⁶⁵Cu in the p3/2–f5/2–p1/2 shell model with a Gaussian force, spin 1/2

⁶⁵Cu is modelled as one proton and eight neutrons outside an inert ⁵⁶Ni core, in the finite basis of the orbits 1p3/2, 0f5/2 and 1p1/2 at ε = 0, 0.8 and 1.1 MeV. They interact only through the force v exp(−r₁₂²/(0.8 b)²), for oscillator orbitals of length b, with v = −40, −40, 0 and 0 MeV in triplet-even, singlet-even, triplet-odd and singlet-odd states. Bound E, the lowest of the 90 levels with spin I = 1/2.

After allowing for any numerical error, bounds are rounded outwards (lower ones down, upper ones up). Gaps come from the printed numbers.

Diagonal elements of the interaction V, in MeV:
p3/2–p3/2, J = 0…3: −1.57, −0.97, −0.46, −1.38
p3/2–f5/2, J = 1…4: −1.70, −0.80, −0.52, −0.80 (T = 0) and 0, −0.16, −0.06, −0.63 (T = 1)
p3/2–p1/2, J = 1, 2: −1.65, −1.38 (T = 0) and 0, −0.92 (T = 1)
f5/2–f5/2, J = 0…5: −1.43, −0.97, −0.47, −0.65, −0.20, −1.35
f5/2–p1/2, J = 2, 3: −0.49, −1.12 (T = 0) and −0.57, −0.05 (T = 1)
p1/2–p1/2, J = 0, 1: −0.78, −1.11
Between J = 0 pairs in p3/2, f5/2, p1/2, V ≈ [−1.57, −0.59, −1.11; −0.59, −1.43, −0.42; −1.11, −0.42, −0.78].

Average over all determinants of protons (p3/2)¹, neutrons (p3/2)⁴ (f5/2)⁴. Pair counts times means of the unrounded V, isospin 0 then 1, are 2.5·(−1.2597) + 7.5·(−0.6453) for p3/2–p3/2, 2·(−0.8329) + 18·(−0.2884) for p3/2–f5/2 and 6·(−0.3750) for f5/2–f5/2. With Σε = 3.2, this centroid, taken without regard to spin, is −13.90.

H is the sum over 36 pairs of V + (ε₁ + ε₂)/8, whose lowest eigenvalues, with their (J, T), are at least −2.638 (0, 1), −2.401 (1, 0), −2.095 (1, 0) and −1.514 (2, 0). So E ≥ 36·(−2.638) ≥ −94.97. By Sasaki's bound one pair state holds at most (9 − 1)/2 = 4 pairs, so filling the multiplets gives E ≥ 12·(−2.638) + 12·(−2.401) + 12·(−2.095) ≥ −85.61.

Minimizing ⟨H⟩ over two-body density matrices that obey necessary conditions gives a lower bound. Coupled to good angular momentum, the matrix has 63 entries, with ⟨I²⟩ = 3/4 and ⟨T²⟩ ≥ 63/4. D, Q and G require ⟨O†O⟩ ≥ 0 for O = aa, a†a† and a†a, and T1 and T2 require ⟨O†O + OO†⟩ ≥ 0 for a†a†a† and a†a†a, in blocks labelled by the rank and isospin of O. Where a row's optimum clearly violates a block not yet imposed, one is named. The last row gives up isospin averaging, to fix exactly Z = 1 valence proton.
conditions | blocks, largest size | E ≥ | gap | violated eigenvalue | time
D | 10, 5 | −71.23 | 1506% | G(1, 0): −4.2 | 30 ms
DQ | 20, 5 | −70.30 | 1480% | G(1, 0): −3.5 | 50 ms
DG | 22, 8 | −23.02 | 155% | Q(1, 0): −0.087 | 70 ms
DQG | 32, 8 | −22.97 | 154% | T2(1/2, 1/2): −0.25 | 80 ms
+T1 | 45, 22 | −22.46 | 140% | T2(1/2, 1/2): −0.19 | 0.2 s
+T2 | 60, 66 | −20.78 | 93% | – | 0.5 s
+sharp Z | 64, 130 | −18.33 | 24% | – | 18 s
From above, diagonalization (822 states, 0.2 s) gives −17.47. So −18.33 ≤ E ≤ −17.47 MeV, with the lower bound from the +sharp Z row, whose own certificate isn't printed. Gaps to that upper bound are shares of 3.57 MeV, the trial state's gain below the centroid.

In the trial state, the DQG certificate's squares make up its gap of 5.50 MeV (D 59%, G 40%, Q 1%). Of its 12 G blocks, these matter most. Listed, from unrounded values, are the lowest eigenvalue at the DQ optimum, the MeV lost if the block is dropped, its squares' value in the trial state, and the main transitions in its leading square.
block | eigenvalue | loss | value | transitions
(1, 0) | −3.50 | 12 | 1.43 | 33% p3/2→p3/2, 33% p1/2→p3/2, 14% f5/2→f5/2
(2, 0) | −2.99 | 1.7 | 0.47 | 43% f5/2→p3/2, 35% f5/2→p1/2, 8% p1/2→f5/2
(3, 0) | −2.54 | 1.5 | 0.28 | 72% f5/2→f5/2, 21% f5/2→p1/2, 5% p1/2→f5/2

The orbits' occupations (uncertified), and the number of pairs in the fullest J = 0 isotriplet:
optimum | p3/2 | f5/2 | p1/2 | pairs
DQ | 4.00 | 3.00 | 2.00 | 23.25
DQG | 4.07 | 3.03 | 1.90 | 1.73
+T1 | 3.50 | 4.16 | 1.33 | 1.71
+T2 | 4.59 | 2.74 | 1.66 | 1.91
diagonalization | 4.19 | 2.49 | 2.32 | 1.40

With ⟨H⟩ ≤ −17.47 added, the last rung proves that the lowest state has, on average, 3.69 to 5.01 nucleons in p3/2, 1.99 to 3.90 in f5/2 and 0.66 to 2.72 in p1/2. So f5/2 holds at least 0.10 fewer than the 4 of simple filling.